Stacking of close-packed layers, with J₁, J₂, J₄ and K

An infinite stack of close-packed layers has each layer in position A, B or C, unlike the one below. Let σᵢ = +1 if the step to layer i is A→B, B→C or C→A, and −1 otherwise. The energy is the sum over i of w = −J₁σᵢ₋₁σᵢ − J₂σᵢ₋₂σᵢ − J₄σᵢ₋₄σᵢ − Kσᵢ₋₅σᵢ₋₃σᵢ₋₂σᵢ. Bound the least energy per layer, E₀, over all sequences, for (J₁, J₂, J₄, K) = (−1, 5, 3, −5), (1, −2, −2, −2) and (−2, −7, −1, −3).

Call a layer h if its two neighbours have the same position, and c otherwise. Then σ changes sign exactly at the h layers, so the letters fix every term. A sequence is a walk v → v′ on 16 states, the last four symbols, and w(x) is the cost of appending x. For any function u, u(v′) − u(v) telescopes, so E₀ ≥ min [w + u(v′) − u(v)] over all steps. Any cycle's mean cost is an upper bound, and the best u reaches the minimum mean cycle.

For (−1, 5, 3, −5), no step is cheaper than appending h to chhh, so E₀ ≥ −1 − 5 − 3 − 5 = −14.

v | w(c) | w(h)
cccc | −2 | 2
ccch | 4 | −4
cchc | 4 | −4
cchh | −2 | 2
chcc | −6 | 6
chch | 8 | −8
chhc | −12 | 12
chhh | 14 | −14
hccc | −12 | 12
hcch | 14 | −14
hchc | −6 | 6
hchh | 8 | −8
hhcc | 4 | −4
hhch | −2 | 2
hhhc | −2 | 2
hhhh | 4 | −4

Write the state as abde, with c = +1 and h = −1. A linear program finds the best polynomial u of each degree.
Karp's algorithm finds the cycle (cchh) = 12R, which gives E₀ ≤ −8. Gaps are relative to the full range of the energy per layer, from the minimum to the maximum mean cycle, 16.
Degree 1, 4 coefficients: u = (−a − 2d)/2 gives E₀ ≥ −13, a gap of 31%.
Degree 2, 10 coefficients: u = (5ab − a − b − 2d − 2e)/2 gives E₀ ≥ −8. Then no excess Δ = w + u(v′) − u(v) + 8 is negative:

v | u | Δ(c) | Δ(h)
cccc | −1/2 | 6 | 12
ccch | 3/2 | 12 | 6
cchc | 3/2 | 6 | 0
cchh | 7/2 | 0 | 6
chcc | −9/2 | 2 | 16
chch | −5/2 | 16 | 2
chhc | −5/2 | 0 | 26
chhh | −1/2 | 26 | 0
hccc | −9/2 | 0 | 26
hcch | −5/2 | 26 | 0
hchc | −5/2 | 0 | 14
hchh | −1/2 | 14 | 0
hhcc | 3/2 | 6 | 0
hhch | 7/2 | 0 | 6
hhhc | 7/2 | 4 | 10
hhhh | 11/2 | 10 | 4

Δ vanishes along cchh → chhc → hhcc → hcch → cchh, which repeats (cchh), the polytype 12R with layers ABCACABCBCAB, so E₀ = K − J₄ = −8. No other cycle ties. A cheapest fault, …(cchh) hhcchh (cchh)…, pays 6 on cchh → chhh, 10 on hhhh → hhhc and 4 on hhhc → hhcc, or 20 in all. Now vary J₄ alone. As E₀ is concave, certificates at the crossings and limits (not shown) prove the whole table.

a ground state | E₀ | range
(chhh) = 8H | (2J₄ − 1)/2 | J₄ ≤ −41/4
(chhhh) = 15R | (3J₄ − 23)/5 | −41/4 ≤ J₄ ≤ −3/2
(cccchchhhhch) = 36R | (J₄ − 15)/3 | −3/2 ≤ J₄ ≤ 0
(cchh) = 12R | −5 − J₄ | J₄ ≥ 0

For (1, −2, −2, −2), no step is cheaper than appending c to ccch, so E₀ ≥ −1 − 2 − 2 − 2 = −7.

v | w(c) | w(h)
cccc | 5 | −5
ccch | −7 | 7
cchc | 1 | −1
cchh | −3 | 3
chcc | −3 | 3
chch | 1 | −1
chhc | 1 | −1
chhh | −3 | 3
hccc | 1 | −1
hcch | −3 | 3
hchc | −3 | 3
hchh | 1 | −1
hhcc | 1 | −1
hhch | −3 | 3
hhhc | 5 | −5
hhhh | −7 | 7

Karp's algorithm finds the cycle (cccchchhhch) = 22H, which gives E₀ ≤ −31/11. Gaps are relative to the full range, 108/11.
Degree 1, 4 coefficients: u = e/2 gives E₀ ≥ −6, a gap of 32%.
Degree 2, 10 coefficients: u = (10a + 10b + 20d + 30e − 34ab − 56ad − 35bd − 23be − 45de)/40 gives E₀ ≥ −31/10, a gap of 2.9%.
Degree 3, 14 coefficients: u = (6a + 7b + 12d + 16e − 13ab − 27ad − 5ae − 27bd − 14be − 18de + 7abe − 10ade)/22 gives E₀ ≥ −31/11. Then no excess Δ = w + u(v′) − u(v) + 31/11 is negative:

v | u | Δ(c) | Δ(h)
cccc | −3 | 86/11 | 0
ccch | −9/11 | 0 | 122/11
cchc | 37/11 | 12/11 | 0
cchh | 5/11 | 16/11 | 36/11
chcc | 7/11 | 0 | 74/11
chch | 17/11 | 30/11 | 0
chhc | 23/11 | 56/11 | 0
chhh | −23/11 | 0 | 16/11
hccc | 9/11 | 0 | 2/11
hcch | 17/11 | 18/11 | 52/11
hchc | 5/11 | 0 | 76/11
hchh | −3/11 | 68/11 | 0
hhcc | 37/11 | 14/11 | 0
hhch | 3/11 | 0 | 58/11
hhhc | −21/11 | 144/11 | 0
hhhh | −71/11 | 4/11 | 108/11

Δ vanishes along hhch → hchc → chcc → hccc → cccc → ccch → cchc → chch → hchh → chhh → hhhc → hhch, which repeats (cccchchhhch), the polytype 22H with layers ABCABCBABABCBACBABCBCB, so E₀ = (J₂ + 5J₄ + 9K − J₁)/11 = −31/11. No other cycle ties. A cheapest fault, …(cccchchhhch) ccchchhhch (cccchchhhch)…, pays 2/11 on hccc → ccch. Now vary J₂ alone.

a ground state | E₀ | range
(ch) = 4H | 4 + J₂ | J₂ ≤ −17/2
(ccchch) = 18R | (J₂ − 5)/3 | −17/2 ≤ J₂ ≤ −11/2
(ccchchhhch) = 20H | (J₂ − 12)/5 | −11/2 ≤ J₂ ≤ −13/6
(cccchchhhch) = 22H | (J₂ − 29)/11 | −13/6 ≤ J₂ ≤ −5/4
(cccch) = 10H | (−15 − J₂)/5 | −5/4 ≤ J₂ ≤ 15/2
(c) = 3C | 3 − J₂ | J₂ ≥ 15/2

For (−2, −7, −1, −3), no step is cheaper than appending h to cccc, so E₀ ≥ −2 − 7 − 1 − 3 = −13.

v | w(c) | w(h)
cccc | 13 | −13
ccch | −9 | 9
cchc | 11 | −11
cchh | −7 | 7
chcc | 5 | −5
chch | −1 | 1
chhc | 7 | −7
chhh | −3 | 3
hccc | 7 | −7
hcch | −3 | 3
hchc | 5 | −5
hchh | −1 | 1
hhcc | 11 | −11
hhch | −7 | 7
hhhc | 13 | −13
hhhh | −9 | 9

Karp's algorithm finds the cycle (chchhh) = 6H, which gives E₀ ≤ −13/3. Gaps are relative to the full range, 52/3.
Degree 1, 4 coefficients: u = −e gives E₀ ≥ −11, a gap of 38%.
Degree 2, 10 coefficients: u = (−10a − 21b − 31d − 30e − 58ab − 12ad − 76bd − be − 75de)/20 gives E₀ ≥ −22/5, a gap of 0.38%.
Degree 3, 14 coefficients: u = (abd − 2a − 3b − 3d − 4e − 9ab − ad − 10bd − 11de)/3 gives E₀ ≥ −13/3. Then no excess Δ = w + u(v′) − u(v) + 13/3 is negative:

v | u | Δ(c) | Δ(h)
cccc | −14 | 52/3 | 4/3
ccch | −4 | 4/3 | 44/3
cchc | 2 | 40/3 | 4/3
cchh | −8/3 | 4 | 40/3
chcc | 0 | 8/3 | 8/3
chch | 10 | 8/3 | 0
chhc | 4 | 4 | 0
chhh | −2/3 | 0 | 4/3
hccc | −20/3 | 4 | 0
hcch | 10/3 | 0 | 4/3
hchc | 28/3 | 0 | 0
hchh | 14/3 | 8/3 | 0
hhcc | −10/3 | 12 | 0
hhch | 20/3 | 0 | 28/3
hhhc | −2 | 16 | 0
hhhh | −20/3 | 0 | 40/3

Δ vanishes along chhh → hhhc → hhch → hchc → chch → hchh → chhh, which repeats (chchhh), the polytype 6H with layers ABCBAB, so E₀ = (J₁ + J₂ + J₄ + K)/3 = −13/3. No other cycle ties. A cheapest fault, …(chchhh) hchchhh (chchhh)…, pays 4/3 on chhh → hhhh. Now vary K alone.

a ground state | E₀ | range
(cccchchhhhch) = 36R | (3K − 1)/3 | K ≤ −35/6
(chchhhh) = 14H | (5K − 14)/7 | −35/6 ≤ K ≤ −7/2
(chchhh) = 6H | (K − 10)/3 | −7/2 ≤ K ≤ −2
(ch) = 4H | −6 − K | K ≥ −2